Choosing N-representability conditions beyond P, Q and G: 8 electrons in 6 orbitals of Ni(CH₃)(CO)₃⁻

Ni(CH₃)(CO)₃⁻, square planar at the metal. Its heavy atoms lie in the yz plane. Bond lengths in Å: C10–O11 1.15. We keep 8 electrons in 6 localized RHF/6-31G orbitals, and freeze the other 72. Filled in the mean field: 1 = sp(O11), 2 = π(C10–O11), 3 = π′(C10–O11), 4 = p(C6) + p(C8) + p(C10). Empty: 5 = px(C6) − p(C10) + p(O11), 6 = π*(C10–O11).

H = Σ h_pq E_pq + ½ Σ (pq|rs)(E_pq E_rs − δ_qr E_ps), where E_pq = a_p†a_q + b_p†b_q, and a and b annihilate up and down electrons. Our bounds are for this finite model, defined by these rounded integrals, with h_pq = h_qp, (pq|rs) = (qp|rs) = (rs|pq) and all others zero. All energies are in millihartree.
h11 = −4337, h22 = −3808, h33 = −3834, h44 = −1546, h55 = −2265, h66 = −2791, h12 = 4, h16 = −3, h26 = 617, h34 = −313, h35 = −608, h45 = 355
(11|11) = 888, (11|22) = 628, (11|33) = 651, (11|44) = 167, (11|55) = 351, (11|66) = 454, (22|22) = 630, (22|33) = 583, (22|44) = 198, (22|55) = 378, (22|66) = 512, (33|33) = 651, (33|44) = 198, (33|55) = 390, (33|66) = 466, (44|44) = 277, (44|55) = 269, (44|66) = 240, (55|55) = 402, (55|66) = 416, (66|66) = 561
(12|12) = 74, (13|13) = 82, (15|15) = 26, (16|16) = 40, (23|23) = 28, (24|24) = 2, (25|25) = 9, (26|26) = 141, (34|34) = 15, (35|35) = 93, (36|36) = 12, (45|45) = 62, (46|46) = 4, (56|56) = 17
(11|26) = −194, (11|34) = 35, (11|35) = 178, (11|45) = −52, (22|26) = −116, (22|34) = 48, (22|35) = 103, (22|45) = −70, (33|26) = −118, (33|34) = 48, (33|35) = 136, (33|45) = −67, (44|12) = −1, (44|16) = 2, (44|26) = 32, (44|34) = −4, (44|35) = −34, (44|45) = 17, (55|12) = −1, (55|16) = 1, (55|26) = 22, (55|34) = 35, (55|35) = −10, (55|45) = −49, (66|26) = 25, (66|34) = 54, (66|35) = 11, (66|45) = −91
(12|16) = −51, (12|45) = −1, (13|14) = −1, (13|15) = 44, (14|15) = −2, (16|45) = 1, (23|24) = 3, (23|25) = 8, (23|36) = −11, (23|46) = 3, (23|56) = −13, (24|25) = −2, (24|36) = 2, (24|46) = 2, (24|56) = −4, (25|36) = −10, (25|46) = −4, (25|56) = 4, (26|34) = 8, (26|35) = −92, (26|45) = −19, (34|35) = −2, (34|45) = −28, (35|45) = 7, (36|46) = 3, (36|56) = −2, (46|56) = −7

How cheaply can we bound the energy E of the lowest singlet to within 0.05? The variational 2-RDM (two-electron reduced density matrix) lower bound, or bootstrap, is a semidefinite program. Its unknowns are the one- and two-body moments (expectation values), and it minimizes ⟨H⟩ under conditions that the true state meets. The moments that it finds, the minimizer, need not be those of any state. They can be taken real, and averaged over spin rotations and the changes of orbitals' signs that leave H unchanged. We start with the sum rules ⟨N⟩ = 8, ⟨E_pq N⟩ = 8⟨E_pq⟩ and ⟨S²⟩ = 0, and with ⟨O†O⟩ ≥ 0 for every O that removes two electrons (the P condition), adds two (Q) or moves one (G). At each step we try further conditions, going on to larger ones, up to a limit, if none gains much. We shortlist them by their results, and from that list keep the cheapest that meets the target, or else the cheapest that gains at least half as much as the best.

For orbital 1, say, α1 = a1†a1, β1 = b1†b1, α1′ = 1 − α1, n1 = E11, m1 = 2 − n1, S1 is its spin, and z1 projects on zero occupation. A configuration lists the number of electrons in each orbital. The upper bound comes from a trial state, here the lowest singlet eigenvector, at −15359.108. Its main configurations, with their weights rounded down, are 222200 95.2%, 211211 1.6%, 202202 1.3%, 222020 0.69%, 220220 0.44%, 212201 0.19%. Numbers are computed in floating point unless they are called proved. Proved bounds are rounded outwards. Unproved energies and gains can be off by 1 in their last digit, as we round them so that they add up. Working uses the printed numbers, an expectation value given without working uses the unrounded moments, and a 0 may be a small number rounded.

Step 1. P, Q and G give −15360.471, which leaves a gap of 1.363. We show a few of the moments, rounded, in units of 10⁻⁴. We mostly pick ones that differ a lot from the trial state's, or that a test below depends on.
moment | meaning | trial state | minimizer
m3n5 | holes in π′(C10–O11) times electrons in orbital 5 | 384 | 440
m4n5 | holes in orbital 4 times electrons in orbital 5 | 297 | 322
m4n6 | holes in orbital 4 times electrons in π*(C10–O11) | 15 | 65
S2·S3 | spin correlation of π(C10–O11) and π′(C10–O11) | −22 | −35
E53² | a pair from π′(C10–O11) to orbital 5 | −1294 | −1437
E54² | a pair from orbital 4 to orbital 5 | −1660 | −1712
E62² | a pair from π(C10–O11) to π*(C10–O11) | −2318 | −2435
Against the trial state, the minimizer changes the terms of H that move no electrons by +2.65. Among the others, it saves most on moving a pair from π(C10–O11) to π*(C10–O11) (−1.66), then a pair from π′(C10–O11) to orbital 5 (−1.33), then two electrons from π(C10–O11) and π′(C10–O11) to orbital 5 and π*(C10–O11) (−0.68).

Erdahl's T1 condition is ⟨O†O + OO†⟩ ≥ 0 for any sum O of products of three annihilators. The three-body terms cancel. T2 is like T1, but for products of a creator followed by two annihilators. The negative eigenvalues of the whole T1 matrix, over spin orbitals, add up to −184 in those units, with most weight on products of the orbitals 266 (17%), 345 (14%), 355 (13%) and 366 (9%). Those of T2 add up to −1331, led by 6†45 (5%), 4†35 (5%), 4†46 (5%) and 5†56 (4%).

To find the numbered tests, we scan thousands of simple inequalities at the minimizer, and pick a few that it breaks, favouring short ones with a large estimated gain.

(1) This tests the amplitude for moving a pair from orbital 4 to orbital 5 with the T1 operators u = a3a5b5 and v = a3a4b4, writing (u,v) for ⟨u†v + vu†⟩.
(u,u) = ⟨α3α5β5 + α3′α5′β5′⟩ = ⟨α3′ − α3′α5 − α3′β5 + α5β5⟩ = 151 − 151 − 69 + 136 = 67
(v,v) = ⟨α3α4β4 + α3′α4′β4′⟩ = ⟨1 − α3′ − α4′ − β4′ + α3′α4′ + α3′β4′ + α4′β4′⟩ = 10000 − 151 − 82 − 82 + 9 + 8 + 77 = 9779
(u,v) = ⟨a5†b5†b4a4⟩ = −856
For O = 12u + v, (O,O) = 144(67) + 9779 + 24(−856) = −1117, which is impossible. The trial state gives 677. Mixing in 1117/1794 ≈ 62% of the trial state would repair it, so alone it can close at most that much of the gap.

(2) X = α5 + β5 − α3′ − β4′ takes integer values, so X(X − 1) ≥ 0.
⟨½X(X − 1)⟩ = ⟨α3′ + β4′ + α3′β4′ − α3′α5 − α3′β5 − β4′α5 − β4′β5 + α5β5⟩ = 151 + 82 + 8 − 151 − 69 − 79 − 82 + 136 = −4, which is impossible. The trial state gives 4.3. So alone it can close at most 4/8.3 ≈ 48% of the gap.

Braces limit O to some orbitals. Three sets in braces give the orbitals for each of O's three factors. Doublet or quartet limits O to that spin. We can ask that a few orbitals have a positive reduced density matrix, with only the electron numbers and spins that the other orbitals can complete. Its higher moments are new unknowns, shared with any other condition on those orbitals.
A condition's cost is its number of Lagrange multipliers: one for an equation or inequality, and r(r + 1)/2 for each spin block with r rows, which makes 2034 for P, Q and G. Its least eigenvalue is that of its matrix at the current minimizer, in the moments' units, with a row for each distinct product of operators. Its gain is the rise in the bound when we add it and solve again. A density matrix has a row for each allowed state. Higher moments are chosen to make the least eigenvalue as large as possible, even where kept conditions share them.
To search for good orbitals for a type of condition, we estimate the gains of many choices, solve with up to three of the most promising, and list the best. Other candidates may just take the orbitals of a numbered test. In all we solve with 19 conditions, and list 9.
condition | cost | least eigenvalue | gain
(2) alone | 1 | – | 0.017
(1) alone | 1 | – | 0.061
(1) with any coefficients | 3 | −7.6 | 0.063
T2 on {1,6} | 39 | −0.29 | 0.003
density matrix of {3,4,5} | 91 | −1.3 | 0.238
doublet T2 on {2,6}†{3,4,5}{3,4,5} | 171 | −14 | 0.272
T1 on {3,4,5,6} | 220 | −12 | 0.133
density matrices of all pairs | 225 | −1.6 | 0.027
quartet T2 on {2,3,4,5}†{2,5,6}{3,5,6} | 300 | −6.0 | 0.225
We keep the density matrix of {3,4,5}, and the gap falls to 1.125.

Step 2. The unit is now 10⁻⁵.
moment | meaning | trial state | minimizer
z2 | π(C10–O11) empty | 1513 | 1604
m2n6 | holes in π(C10–O11) times electrons in π*(C10–O11) | 7960 | 8393
S2·S5 | spin correlation of π(C10–O11) and orbital 5 | 201 | 301
S5·S6 | spin correlation of orbital 5 and π*(C10–O11) | −251 | −350
E62E53 | electrons from π(C10–O11) to π*(C10–O11) and from π′(C10–O11) to orbital 5 | 24223 | 24975

The negative eigenvalues of T1 add up to −1003, led by 266 (21%), 256 (14%), 345 (12%) and 366 (11%). Those of T2 add up to −7701, led by 6†45 (6%), 5†56 (5%), 4†46 (5%) and 2†45 (4%).

(3) This tests the amplitude for moving two electrons from π(C10–O11) and orbital 5 to orbital 4 and π*(C10–O11) with the T2 operators u = b2†a2a6, v = b5†a5a6 and w = b4†a2a5.
(u,u) = ⟨α2β2′α6 + α2′β2α6′⟩ = ⟨α2′ − α2′β2′ − α2′α6 + β2′α6⟩ = 2565 − 1604 − 2560 + 1637 = 38
(v,v) = ⟨α5β5′α6 + α5′β5α6′⟩ = ⟨β5 − α5β5 + α5α6 − β5α6⟩ = 2269 − 1340 + 492 − 725 = 696
(w,w) = ⟨α2β4′α5 + α2′β4α5′⟩ = ⟨α2′ − α2′β4′ − α2′α5 + β4′α5⟩ = 2565 − 97 − 465 + 777 = 2780
(u,v) = ⟨−a2†b5†b2a5⟩ = 201
(u,w) = ⟨−a6†b4†b2a5⟩ = −217
(v,w) = ⟨a6†b4†b5a2⟩ = −53
For O = 12u − 3v + w, (O,O) = 144(38) + 9(696) + 2780 − 72(201) + 24(−217) − 6(−53) = −4846, which is impossible. The trial state gives 2026.

(4) X = α6 + β6 − β1′ − α2′ − β2′ takes integer values, so X(X − 1) ≥ 0.
⟨½X(X − 1)⟩ = ⟨β1′ + α2′ + β2′ + β1′α2′ + β1′β2′ − β1′α6 − β1′β6 + α2′β2′ − α2′α6 − β2′α6 − α2′β6 − β2′β6 + α6β6⟩ = 60 + 2565 + 2565 + 3 + 2 − 49 − 51 + 1604 − 2560 − 1637 − 1637 − 2560 + 1675 = −20, which is impossible. The trial state gives 36. So alone it can close at most 20/56 ≈ 36% of the gap.

T2′ extends T2 by letting each of its two squares add its own single annihilators, on any of the same orbitals, to O.
We solve with 30 conditions, and list 12. From a long list like this one we also drop some at random, but never the best of all.
condition | cost | least eigenvalue | gain
(4) alone | 1 | – | 0.007
(3) with any coefficients | 6 | −32 | 0.022
T2 on {1,3} | 39 | −2.3 | 0.002
(4) for every choice of orbitals | 60 | – | 0.007
density matrix of {2,5,6} | 91 | −5.1 | 0.088
T1 on {2,4,5,6} | 220 | −29 | 0.014
T2 on {2,4,5}†{2,5}{5,6} | 276 | −33 | 0.025
density matrices of {1,3,6}, {2,3,5}, {2,3,6} and {2,5,6} | 364 | −5.8 | 0.127
T2 on {2,3,4,5,6}†{2}{2,5,6} | 380 | −44 | 0.085
T2′ on {2,5,6} | 606 | −44 | 0.015
T1 on {2,3,4,5,6} | 875 | −161 | 0.121
T2 on {2,3,4,5}†{2,6}{2,3,4,5} | 2236 | −109 | 0.295
We keep T2 on {2,3,4,5}†{2,6}{2,3,4,5}, and the gap falls to 0.830.

Step 3.
moment | meaning | trial state | minimizer
m3 | holes in π′(C10–O11) | 2821 | 2961
n6 | electrons in π*(C10–O11) | 5036 | 5228
z1 | sp(O11) empty | 48 | 56
E61E45 | electrons from sp(O11) to π*(C10–O11) and from orbital 5 to orbital 4 | 41 | 227
E62E53 | electrons from π(C10–O11) to π*(C10–O11) and from π′(C10–O11) to orbital 5 | 24223 | 24975

The negative eigenvalues of T1 add up to −544, led by 266 (23%), 345 (14%), 366 (12%) and 455 (9%). Those of T2 add up to −3624, led by 6†45 (7%), 4†46 (6%), 4†16 (5%) and 5†56 (5%).

(5) This tests the amplitude for moving two electrons from sp(O11) and orbital 5 to orbital 4 and π*(C10–O11) with the T2 operators u = b1†a1b6, v = a4†a1a5 and w = b4†a1b5.
(u,u) = ⟨α1β1′β6 + α1′β1β6′⟩ = ⟨α1′ − α1′β1′ − α1′β6 + β1′β6⟩ = 56 − 56 − 51 + 51 = 0
(v,v) = ⟨α1α4′α5 + α1′α4α5′⟩ = ⟨α1′ − α1′α4′ − α1′α5 + α4′α5⟩ = 56 − 19 − 28 + 774 = 783
(w,w) = ⟨α1β4′β5 + α1′β4β5′⟩ = ⟨α1′ − α1′β4′ − α1′β5 + β4′β5⟩ = 56 − 20 − 28 + 774 = 782
(u,v) = ⟨a4†b6†b1a5⟩ = 55
(u,w) = ⟨−b4†b6†b5b1⟩ = 58
(v,w) = ⟨a4†b5†b4a5⟩ = 25
For O = 20u − v − w, (O,O) = 400(0) + 783 + 782 − 40(55) − 40(58) + 2(25) = −2905, which is impossible. The trial state gives 1070.

We solve with 7 conditions, and list 4.
condition | cost | least eigenvalue | gain
T1 on {1,3,4,5} | 220 | −13 | 0.020
density matrix of {2,3,5,6} | 507 | −4.7 | 0.467
T2 on {1,4,5,6} | 2380 | −15 | 0.024
all of T1 | 2695 | −100 | 0.095
We keep the density matrix of {2,3,5,6}, and the gap falls to 0.363.

Step 4.
moment | meaning | trial state | minimizer
z1 | sp(O11) empty | 48 | 58
m4n6 | holes in orbital 4 times electrons in π*(C10–O11) | 145 | 235
S4·S5 | spin correlation of orbital 4 and orbital 5 | −32 | −53
E61E45 | electrons from sp(O11) to π*(C10–O11) and from orbital 5 to orbital 4 | 41 | 175
E62E54 | electrons from π(C10–O11) to π*(C10–O11) and from orbital 4 to orbital 5 | 3877 | 5342
Against the trial state, the minimizer changes the terms of H that move no electrons by +0.51. Among the others, it saves most on moving two electrons from π(C10–O11) and orbital 4 to orbital 5 and π*(C10–O11) (−0.50), then two electrons from π(C10–O11) and π′(C10–O11) to orbital 5 and π*(C10–O11) (−0.24).

The negative eigenvalues of T1 add up to −407, led by 266 (27%), 366 (14%), 345 (12%) and 245 (9%). Those of T2 add up to −2426, led by 6†45 (7%), 4†46 (7%), 5†56 (5%) and 4†16 (4%).

(6) This tests the amplitude for moving two electrons from sp(O11) and orbital 5 to orbital 4 and π*(C10–O11) with the T2 operators u = b1†a1b5 and v = b1†b4a6.
(u,u) = ⟨α1β1′β5 + α1′β1β5′⟩ = ⟨α1′ − α1′β1′ − α1′β5 + β1′β5⟩ = 0
(v,v) = ⟨β1′β4α6 + β1β4′α6′⟩ = ⟨β4′ − β1′β4′ + β1′α6 − β4′α6⟩ = 765
(u,v) = ⟨−a6†b4†b5a1⟩ = −44
For O = 20u + v, (O,O) = 400(0) + 765 + 40(−44) = −995, which is impossible. The trial state gives 482. So alone it can close at most 995/1477 ≈ 67% of the gap.

We solve with 10 conditions, and list 6.
condition | cost | least eigenvalue | gain
(6) alone | 1 | – | 0.002
density matrix of {1,3,4,5} | 507 | −0.78 | 0.054
T1 on {2,3,4}{3,5,6}{2,4,5,6} | 721 | −57 | 0.020
quartet T2 on {2,3,4,5,6} | 1275 | −73 | 0.064
all of T1 | 2695 | −83 | 0.066
T2′ on {2,3,4,5,6}†{2,3}{2,3,4,5,6} | 4725 | −19 | 0.136
We keep T2′ on {2,3,4,5,6}†{2,3}{2,3,4,5,6}, and the gap falls to 0.227.

Step 5.
moment | meaning | trial state | minimizer
z1 | sp(O11) empty | 48 | 55
m1m4 | holes in sp(O11) times holes in orbital 4 | 2 | 60
m4n6 | holes in orbital 4 times electrons in π*(C10–O11) | 145 | 237
E61E45 | electrons from sp(O11) to π*(C10–O11) and from orbital 5 to orbital 4 | 41 | 209
E62E54 | electrons from π(C10–O11) to π*(C10–O11) and from orbital 4 to orbital 5 | 3877 | 4311

The negative eigenvalues of T1 add up to −344, led by 266 (27%), 366 (12%), 345 (11%) and 245 (9%). Those of T2 add up to −2103, led by 6†45 (7%), 4†46 (7%), 5†56 (6%) and 1†45 (3%).

(7) This tests the amplitude for moving two electrons from sp(O11) and orbital 5 to orbital 4 and π*(C10–O11) with the T2 operators u = b1†a1b6, v = b1†b4a5, w = a4†a1a5 and x = b4†a1b5.
(u,u) = ⟨α1β1′β6 + α1′β1β6′⟩ = ⟨α1′ − α1′β1′ − α1′β6 + β1′β6⟩ = 55 − 55 − 50 + 50 = 0
(v,v) = ⟨β1′β4α5 + β1β4′α5′⟩ = ⟨β4′ − β1′β4′ + β1′α5 − β4′α5⟩ = 773 − 15 + 25 − 739 = 44
(w,w) = ⟨α1α4′α5 + α1′α4α5′⟩ = ⟨α1′ − α1′α4′ − α1′α5 + α4′α5⟩ = 55 − 15 − 24 + 765 = 781
(x,x) = ⟨α1β4′β5 + α1′β4β5′⟩ = ⟨α1′ − α1′β4′ − α1′β5 + β4′β5⟩ = 55 − 15 − 25 + 765 = 780
(u,v) = ⟨−a1†b6†b4a5⟩ = 5
(u,w) = ⟨a4†b6†b1a5⟩ = 51
(u,x) = ⟨−b4†b6†b5b1⟩ = 54
(v,w) = ⟨a4†b4†b1a1⟩ = 110
(v,x) = 0
(w,x) = ⟨a4†b5†b4a5⟩ = 26
For O = 20u + v − w − x, (O,O) = 400(0) + 44 + 781 + 780 + 40(5) − 40(51) − 40(54) − 2(110) − 2(0) + 2(26) = −2563, which is impossible. The trial state gives 979.

We solve with 12 conditions, and list 7.
condition | cost | least eigenvalue | gain
T2 on {1,4}†{1,4}{5,6} | 172 | −9.9 | 0.012
density matrix of {1,3,4,5} | 507 | −1.0 | 0.044
density matrices of {1,3,4,5} and {1,4,5,6} | 1014 | −1.3 | 0.057
T2 on {1,4,5,6} | 2380 | −12 | 0.021
all of T1 | 2695 | −72 | 0.036
T2′ on {2,3,4,5}†{2,5,6}{3,4,5,6} | 4761 | −14 | 0.077
doublet T2 on {2,3,4,5,6}†{3,5,6}{2,3,4,5} | 5050 | −68 | 0.018
We keep the density matrix of {1,3,4,5}, and the gap falls to 0.183.

Step 6.
moment | meaning | trial state | minimizer
n5 | electrons in orbital 5 | 4352 | 4397
m4n6 | holes in orbital 4 times electrons in π*(C10–O11) | 145 | 181
S2·S3 | spin correlation of π(C10–O11) and π′(C10–O11) | −225 | −238
E62 | an electron from π(C10–O11) to π*(C10–O11) | 4193 | 4176
E62E54 | electrons from π(C10–O11) to π*(C10–O11) and from orbital 4 to orbital 5 | 3877 | 4273

The negative eigenvalues of T1 add up to −155, led by 266 (37%), 366 (16%), 256 (10%) and 245 (9%). Those of T2 add up to −863, led by 4†46 (9%), 6†45 (7%), 5†56 (7%) and 2†45 (4%).

We solve with 5 conditions, and list 4.
condition | cost | least eigenvalue | gain
all of T1 | 2695 | −42 | 0.015
T2 on {3,4,5,6}†{4,5,6}{2,3,4,5,6} | 4236 | −2.9 | 0.003
T2′ on {2,3,4,5}†{2,5,6}{3,4,5,6} | 4761 | −11 | 0.072
T2 on {2,3,4,5,6} | 9150 | −49 | 0.047
We keep T2′ on {2,3,4,5}†{2,5,6}{3,4,5,6}, and the gap falls to 0.111.

Step 7. The unit is now 10⁻⁶.
moment | meaning | trial state | minimizer
z1 | sp(O11) empty | 482 | 531
m2m4 | holes in π(C10–O11) times holes in orbital 4 | 1310 | 1758
m4n6 | holes in orbital 4 times electrons in π*(C10–O11) | 1451 | 2020
E62m1 | an electron from π(C10–O11) to π*(C10–O11), times holes in sp(O11) | −99 | −222
E62E53 | electrons from π(C10–O11) to π*(C10–O11) and from π′(C10–O11) to orbital 5 | 242230 | 242735
Against the trial state, the minimizer changes the terms of H that move no electrons by +0.308. Among the others, it saves most on moving two electrons from π(C10–O11) and π′(C10–O11) to orbital 5 and π*(C10–O11) (−0.096), then a pair from sp(O11) to π*(C10–O11) (−0.084), then an electron from π′(C10–O11) to orbital 5 (−0.062).

The negative eigenvalues of T1 add up to −1066, led by 266 (37%), 366 (15%), 355 (10%) and 256 (9%). Those of T2 add up to −6130, led by 1†23 (6%), 5†56 (5%), 4†46 (5%) and 1†15 (5%).

(8) This tests the amplitude for moving an electron from π(C10–O11) to π*(C10–O11) with the T2 operators u = b1†a1a2 and v = b1†a1a6.
(u,u) = ⟨α1β1′α2 + α1′β1α2′⟩ = ⟨β1′ − α1′β1′ + α1′α2′ − β1′α2′⟩ = 4
(v,v) = ⟨α1β1′α6 + α1′β1α6′⟩ = ⟨α1′ − α1′β1′ − α1′α6 + β1′α6⟩ = 5
(u,v) = ⟨−a6†a2α1′ + a6†a2β1′⟩ = −8
For O = u + v, (O,O) = 4 + 5 + 2(−8) = −7, which is impossible. The trial state gives 3.

We solve with 11 conditions, and list 9.
condition | cost | least eigenvalue | gain
(8) with any coefficients | 3 | −3.8 | 0.001
(8) for every choice of orbitals | 60 | – | 0.001
density matrix of {1,2,4,6} | 507 | −2.7 | 0.017
all of T1 | 2695 | −321 | 0.015
doublet T2 on {2,3,4,5,6} | 7875 | −259 | 0.022
T2 on {2,3,4,5,6} | 9150 | −259 | 0.025
doublet T2 on {2,3,4,5,6}†{1,2,3,4,5,6}{1,2,3,4,5,6} | 16290 | −307 | 0.049
T2′ on {2,3,4,5,6}†{1,2,3,4,5,6}{1,2,3,4,5,6} | 21378 | −536 | 0.083
all of T2′ | 30201 | −555 | 0.086
We keep T2′ on {2,3,4,5,6}†{1,2,3,4,5,6}{1,2,3,4,5,6}, and the gap falls to 0.028.

These seven additions cost 34205, and meet the target. Leaving out each addition in turn would lose 0.000, 0.000, 0.012, 0.000, 0.000, 0.000 and 0.083. So T2′ on {2,3,4,5}†{2,5,6}{3,4,5,6}, the costliest that the target can spare, could now be dropped, which would save 4761 and leave a gap of 0.028. For comparison, P, Q and G would leave 0.887 with all of T1 at a cost of 2695, or 0.037 with all of T2′ at a cost of 30201.

For the conditions that we kept, the Lagrange multipliers write H as a constant plus terms with nonnegative expectation values (a sum-of-squares certificate, too long to print). Rounding them and the trial state, checking in exact arithmetic and rounding the result outwards proves −15359.137 ≤ E ≤ −15359.108.
Evaluating the certificate in the trial state shows where the remaining gap is, rounded so as to add up: 0.001 in Q, 0.001 in G, 0.003 in the density matrix of {2,3,5,6}, 0.001 in the density matrix of {1,3,4,5} and 0.022 in T2′ on {2,3,4,5,6}†{1,2,3,4,5,6}{1,2,3,4,5,6}. The other conditions have under 0.001 each.